How many s, p, d, f and g electrons does Rn⁵⁺ have?

The radon ion Rn⁵⁺ has 81 electrons and a fixed nucleus, with H = Σᵢ(−½∇ᵢ² − 86/rᵢ) + W (continuum, nonrelativistic, atomic units), where W sums 1/rᵢⱼ over 3240 pairs. Let n count the electrons with orbital angular momentum l. Bound ⟨n⟩ in an exact ground state, of energy E.

Bounds are rounded outwards (lower ones down, upper ones up). The gap and percentages come from the printed numbers.

The Hartree–Fock determinant [Xe] 4f¹⁴ 5d¹⁰ 6s² 6p ²P° gives E ≤ −21861. So for any number t, a lower bound L on H + tn gives, in the ground state, t⟨n⟩ ≥ L − E ≥ L + 21861. Smearing the 81 electrons to Gaussians of width s lowers their repulsion, and their difference from a screening charge (charges q shaped like exp(−r²/a²)) has a positive Coulomb energy. Dropping that square gives Onsager's inequality W ≥ Σᵢu(rᵢ) − D, with u(r) = maxₛ[Σq erf(r/√(a² + s²))/r − 1/(√(2π)s)] and D = ΣΣqq′/√(π(a² + a′²)). That leaves independent electrons, whose lowest levels we add up. At t = 0, (q, a) = (3.8, 0.025), (14.7, 0.09), (35.2, 0.28), (26.5, 0.81) gives D ≤ 8404.16 (the unrounded sum of self-energies near 230, 958, 1765, 346 and cross terms near 675, 537, 140, 1985, 539, 1228). At a few radii, with one term for each Gaussian and the smeared electron's self-energy last, adding the terms as rounded:

r | best s | u(r) | screened charge 86 − ru
0.01 | 0.013 | 146 + 182 + 142 + 37 − 31 = 476 | 81.2
0.03 | 0.017 | 106 + 175 + 141 + 37 − 23 = 436 | 72.9
0.1 | 0.037 | 37.9 + 125.5 + 135.0 + 36.7 − 10.8 = 324.3 | 53.6
0.3 | 0.086 | 12.7 + 49.0 + 100.0 + 35.1 − 4.6 = 192.2 | 28.3
1 | 0.31 | 3.80 + 14.70 + 35.17 + 23.77 − 1.29 = 76.15 | 9.9
3 | 1.2 | 1.27 + 4.90 + 11.73 + 8.80 − 0.33 = 26.37 | 6.9

Lower bounds on the filled levels of −½∇² − 86/r + u are 1s² −3237.27, 2s² −558.53, 2p⁶ −540.64, 3s² −139.80, 3p⁶ −130.84, 3d¹⁰ −113.68, 4s² −35.44, 4p⁶ −31.33, 4d¹⁰ −23.60, 4f¹⁴ −12.96, 5s² −8.94, 5p⁶ −7.41, 5d¹⁰ −4.77, 6s² −3.03, 6p −2.58, so E ≥ −13831.86 − 8404.16 ≥ −22237. That gap, 376 or 1.7% of the upper bound's size, gets divided by t, so t can't be small, while a large t distorts the atom.

The term tn shifts every level of one l by t, so t > 0 bounds the count from below and t < 0 from above. Each time the screening is refitted and the levels are refilled. An l that the determinant leaves empty is only lowered. The table has the best t tried from a round series, and, if that gives information, a smaller and a larger one.

l | t | L | count
s | 200 | −21069 | ≥ 3.9
s | 500 | −19869 | ≥ 3.9
s | 1000 | −18724 | ≥ 3.1
s | −20 | −22653 | ≤ 39.6
s | −50 | −23670 | ≤ 36.2
s | −100 | −26088 | ≤ 42.3
p | 70 | −21170 | ≥ 9.8
p | 150 | −20258 | ≥ 10.6
p | 300 | −19359 | ≥ 8.3
p | −15 | −22751 | ≤ 59.4
p | −30 | −23382 | ≤ 50.7
p | −70 | −25564 | ≤ 52.9
d | 50 | −21447 | ≥ 8.2
d | 100 | −20947 | ≥ 9.1
d | 200 | −20549 | ≥ 6.5
d | −15 | −22790 | ≤ 62.0
d | −30 | −23488 | ≤ 54.3
d | −70 | −25770 | ≤ 55.9
f | 3000 | −21988 | ≥ −0.1 (no information)
f | −15 | −22665 | ≤ 53.6
f | −30 | −23198 | ≤ 44.6
f | −70 | −25142 | ≤ 46.9
g | −15 | −22411 | ≤ 36.7
g | −30 | −22802 | ≤ 31.4
g | −70 | −24492 | ≤ 37.6

With the s levels lowered by 50, (q, a) = (4.3, 0.027), (17.8, 0.1), (30.3, 0.33), (23.3, 4.7) gives D ≤ 6028.62 and, per electron, the lower bounds 1s² −3329.20, 2s² −649.98, 2p⁶ −581.94, 3s² −230.67, 3p⁶ −171.80, 3d¹⁰ −154.90, 4s² −120.09, 5s² −84.36, 6s² −69.48, 4p⁶ −66.04, 7s² −61.80, 4d¹⁰ −58.56, 8s² −57.38, 9s² −54.70, 10s² −53.03, 11s² −52.01, 12s² −51.40, 13s² −51.04, 14s² −50.81, 15s² −50.65, 16s² −50.53, 17s² −50.45, 18s² −50.38, 19s² −50.33, 20s² −50.29, 21s² −50.25, 22s −50.22, so H + tn ≥ −17641.16 − 6028.62 ≥ −23670. Compared with t = 0, the filling has 2 more in 7s, 2 more in 8s, 2 more in 9s, 2 more in 10s, 2 more in 11s, 2 more in 12s, 2 more in 13s, 2 more in 14s, 2 more in 15s, 2 more in 16s, 2 more in 17s, 2 more in 18s, 2 more in 19s, 2 more in 20s, 2 more in 21s and 1 more in 22s, with 14 fewer in 4f, 6 fewer in 5p, 10 fewer in 5d and 1 fewer in 6p. Hence the s count is ≤ (−23670 + 21861)/(−50) ≤ 36.2.

With the d levels raised by 100, (q, a) = (3.9, 0.025), (13.8, 0.091), (29.1, 0.25), (32.8, 0.87) gives D ≤ 7718.20 and, per electron, the lower bounds 1s² −3251.47, 2s² −572.33, 2p⁶ −554.70, 3s² −151.61, 3p⁶ −142.76, 4s² −44.56, 4p⁶ −40.47, 3d¹⁰ −25.95, 4f¹⁴ −22.35, 5s² −13.13, 5p⁶ −11.39, 5f¹⁴ −4.44, 6s² −4.17, 6p⁶ −3.59, 7s −2.05, so H + tn ≥ −13228.61 − 7718.20 ≥ −20947. Compared with t = 0, the filling has 14 more in 5f, 5 more in 6p and 1 more in 7s, with 10 fewer in 4d and 10 fewer in 5d. Hence the d count is ≥ (−20947 + 21861)/100 ≥ 9.1.

With the g levels lowered by 30, (q, a) = (4.7, 0.027), (18.9, 0.11), (31.8, 0.36), (25.2, 1.5) gives D ≤ 7097.73 and, per electron, the lower bounds 1s² −3262.60, 2s² −585.00, 2p⁶ −567.17, 3s² −163.18, 3p⁶ −154.39, 3d¹⁰ −137.98, 4s² −52.62, 4p⁶ −48.58, 4d¹⁰ −41.16, 5g¹⁸ −35.12, 6g¹⁷ −31.34, so H + tn ≥ −15703.98 − 7097.73 ≥ −22802. Compared with t = 0, the filling has 18 more in 5g and 17 more in 6g, with 14 fewer in 4f, 2 fewer in 5s, 6 fewer in 5p, 10 fewer in 5d, 2 fewer in 6s and 1 fewer in 6p. Hence the g count is ≤ (−22802 + 21861)/(−30) ≤ 31.4.

Taking the best rows, and that each count lies between 0 and 81:

l | determinant | certified
s | 2 + 2 + 2 + 2 + 2 + 2 | 3.9 to 36.2
p | 6 + 6 + 6 + 6 + 1 | 10.6 to 50.7
d | 10 + 10 + 10 | 9.1 to 54.3
f | 14 | 0.0 to 44.6
g | 0 | 0.0 to 31.4

The lower bounds account for 23.6 of the 81 electrons, or 29%. The table shows a positive mean count for s, p and d, and leaves that open for f and g.